Heisenberg network of six spins with a staggered mode

With Pauli matrices X, Y, Z, and no cut-off on the quanta, whose energy is the unit,
H = h + a†a + gV(a + a†), g = 0.4,
h = 0.5(Z₁ + Z₂ + Z₃ + Z₄ + Z₅ + Z₆) + X₁X₂ + Y₁Y₂ + Z₁Z₂ + X₁X₃ + Y₁Y₃ + Z₁Z₃ + X₁X₆ + Y₁Y₆ + Z₁Z₆ + X₂X₃ + Y₂Y₃ + Z₂Z₃ + X₂X₄ + Y₂Y₄ + Z₂Z₄ + X₂X₅ + Y₂Y₅ + Z₂Z₅ + X₂X₆ + Y₂Y₆ + Z₂Z₆ + X₃X₄ + Y₃Y₄ + Z₃Z₄ + X₃X₅ + Y₃Y₅ + Z₃Z₅ + X₃X₆ + Y₃Y₆ + Z₃Z₆ + X₄X₅ + Y₄Y₅ + Z₄Z₅ + X₄X₆ + Y₄Y₆ + Z₄Z₆ + X₅X₆ + Y₅Y₆ + Z₅Z₆,
V = Z₁ − Z₂ − Z₃ + Z₄ + Z₅ − Z₆.
Enclose the lowest energy E.

Bounds, which may include a small safety margin, are rounded outwards (lower ones down, upper ones up). Gaps come from the printed numbers.

h has the lowest level −11.000. With |A|² = A†A, dropping |a + gV|² leaves h − 0.16V² ≥ −14.724, where
V² = 6 − 2(Z₁Z₂ + Z₁Z₃ − Z₁Z₄ − Z₁Z₅ + Z₁Z₆ − Z₂Z₃ + Z₂Z₄ + Z₂Z₅ − Z₂Z₆ + Z₃Z₄ + Z₃Z₅ − Z₃Z₆ − Z₄Z₅ + Z₄Z₆ + Z₅Z₆).
The bound ignores the commutators
C = [h, V] = 4i(X₁Y₂ − Y₁X₂ + X₁Y₃ − Y₁X₃ + X₁Y₆ − Y₁X₆ − X₂Y₄ + Y₂X₄ − X₂Y₅ + Y₂X₅ − X₃Y₄ + Y₃X₄ − X₃Y₅ + Y₃X₅ + X₄Y₆ − Y₄X₆ + X₅Y₆ − Y₅X₆),
D = [V, C] = −16(X₁X₂ + Y₁Y₂ + X₁X₃ + Y₁Y₃ + X₁X₆ + Y₁Y₆ + X₂X₄ + Y₂Y₄ + X₂X₅ + Y₂Y₅ + X₃X₄ + Y₃Y₄ + X₃X₅ + Y₃Y₅ + X₄X₆ + Y₄Y₆ + X₅X₆ + Y₅Y₆),
C†C = 288 − 32(Z₁Z₂ + Z₁Z₃ + Z₁Z₆ + Z₂Z₄ + Z₂Z₅ + Z₃Z₄ + Z₃Z₅ + Z₄Z₆ + Z₅Z₆) + 96(X₁X₄ + Y₁Y₄ + X₁X₅ + Y₁Y₅ + X₂X₃ + Y₂Y₃ + X₂X₆ + Y₂Y₆ + X₃X₆ + Y₃Y₆ + X₄X₅ + Y₄Y₅) − 32(X₁X₂Y₃Y₄ + X₁Y₂X₃Y₄ + Y₁X₂Y₃X₄ + Y₁Y₂X₃X₄ + X₁X₂Y₃Y₅ + X₁Y₂X₃Y₅ + Y₁X₂Y₃X₅ + Y₁Y₂X₃X₅ + X₁X₂Y₄Y₆ + X₁Y₂Y₄X₆ + Y₁X₂X₄Y₆ + Y₁Y₂X₄X₆ + X₁X₂Y₅Y₆ + X₁Y₂Y₅X₆ + Y₁X₂X₅Y₆ + Y₁Y₂X₅X₆ + X₁X₃Y₄Y₆ + X₁Y₃Y₄X₆ + Y₁X₃X₄Y₆ + Y₁Y₃X₄X₆ + X₁X₃Y₅Y₆ + X₁Y₃Y₅X₆ + Y₁X₃X₅Y₆ + Y₁Y₃X₅X₆ + X₂Y₃X₄Y₅ + X₂Y₃Y₄X₅ + Y₂X₃X₄Y₅ + Y₂X₃Y₄X₅ + X₂X₄Y₅Y₆ + X₂Y₄X₅Y₆ + Y₂X₄Y₅X₆ + Y₂Y₄X₅X₆ + X₃X₄Y₅Y₆ + X₃Y₄X₅Y₆ + Y₃X₄Y₅X₆ + Y₃Y₄X₅X₆) + 64(X₁Y₂Y₃X₄ + Y₁X₂X₃Y₄ + X₁Y₂Y₃X₅ + Y₁X₂X₃Y₅ + X₁Y₂X₄Y₆ + Y₁X₂Y₄X₆ + X₁Y₂X₅Y₆ + Y₁X₂Y₅X₆ + X₁Y₃X₄Y₆ + Y₁X₃Y₄X₆ + X₁Y₃X₅Y₆ + Y₁X₃Y₅X₆ + X₂X₃Y₄Y₅ + Y₂Y₃X₄X₅ + X₂Y₄Y₅X₆ + Y₂X₄X₅Y₆ + X₃Y₄Y₅X₆ + Y₃X₄X₅Y₆).

Eigenstates have ⟨[H, Va]⟩ = ⟨(C − V)a − gV²⟩ = 0. Adding cg times this and its adjoint turns the square into |a + g(1 − c)V − gcC|², and leaves h − g²[(1 + c²)V² − c(1 − c)D + c²C†C]. Its lowest level, a lower bound on E for any c, is at least −14.176 at c = 0.03, −13.880 at 0.05, −13.497 at 0.1, −15.600 at 0.15 and −19.156 at 0.2 (near the best of eleven values tried, 30 ms in all). For c = 0.1 the operator is
h − 0.1616V² + 0.0144D − 0.0016C†C.

The adiabatic bound works with the coordinate q = (a + a†)/2 instead. The zero-point energy of an oscillator of frequency κ gives a†a ≥ (1 − κ²)q² − (1 − κ)/2, and what is left can be minimized at each q. The lowest level of h + 0.8qV is concave in q, so it lies above its chords, and its slope is at most 4.8 in size. At q = 0, ±0.4, …, ±2.8 it is at least −11.001, −11.47, −12.579, −13.982, −15.532, −17.168, −18.861, −20.593. With κ = 0.05 the worst piece is −8.703 − 4.2325q + 0.9975q² − 0.475, at q ≈ 2.122, so E ≥ −13.668. A finer and wider grid gives −13.663 at κ = 0.05, and a coherent state at q = 2.1 gives E ≤ −13.176.

Ritz gives −11.589 with 1 quantum, −11.954 with 2, −12.576 with 4, −13.124 with 8 and −13.219440 with 16. From below, E ≥ x if every 64×64 pivot Fₙ = h + n − x − (n + 1)g²VFₙ₊₁⁻¹V is positive, where a completed square shows Fₙ ≥ n/2 for large n. With that and Ritz at 41 quanta, E is in [−13.2195171, −13.2195170] (0.2 s). Relative to the shift from h's level (≈ 2.22) the gaps are 68% (square), 12% (commutator) and 20% (adiabatic).

uncertified means | h | V² | D | C†C
lowest level at c = 0 | −10.52 | 26.28 | 127.18 | 180.68
at c = 0.1 | −6.98 | 33.35 | 42.33 | 1084.37
Ritz state, with ⟨a†a⟩ ≈ 4.3 | −8.82 | 30.43 | 83.45 | 525.58

As g varies, with the lower bounds on the left:
g | square | commutator (c) | adiabatic (κ) | E | coherent state
0.1 | −11.203 | −11.074 (0.15) | −11.054 (0.9) | [−11.042, −11.041] | −10.999
0.2 | −11.835 | −11.318 (0.15) | −11.250 (0.55) | [−11.193, −11.192] | −10.999
0.3 | −12.971 | −11.852 (0.15) | −11.944 (0.15) | [−11.655, −11.654] | −11.478
0.4 | −14.724 | −13.497 (0.1) | −13.663 (0.05) | [−13.220, −13.219] | −13.176
0.6 | −20.518 | −19.514 (0.05) | −19.907 (0) | [−19.422, −19.421] | −19.404
0.8 | −29.669 | −29.027 (0.03) | −29.476 (0) | [−28.983, −28.982] | −28.974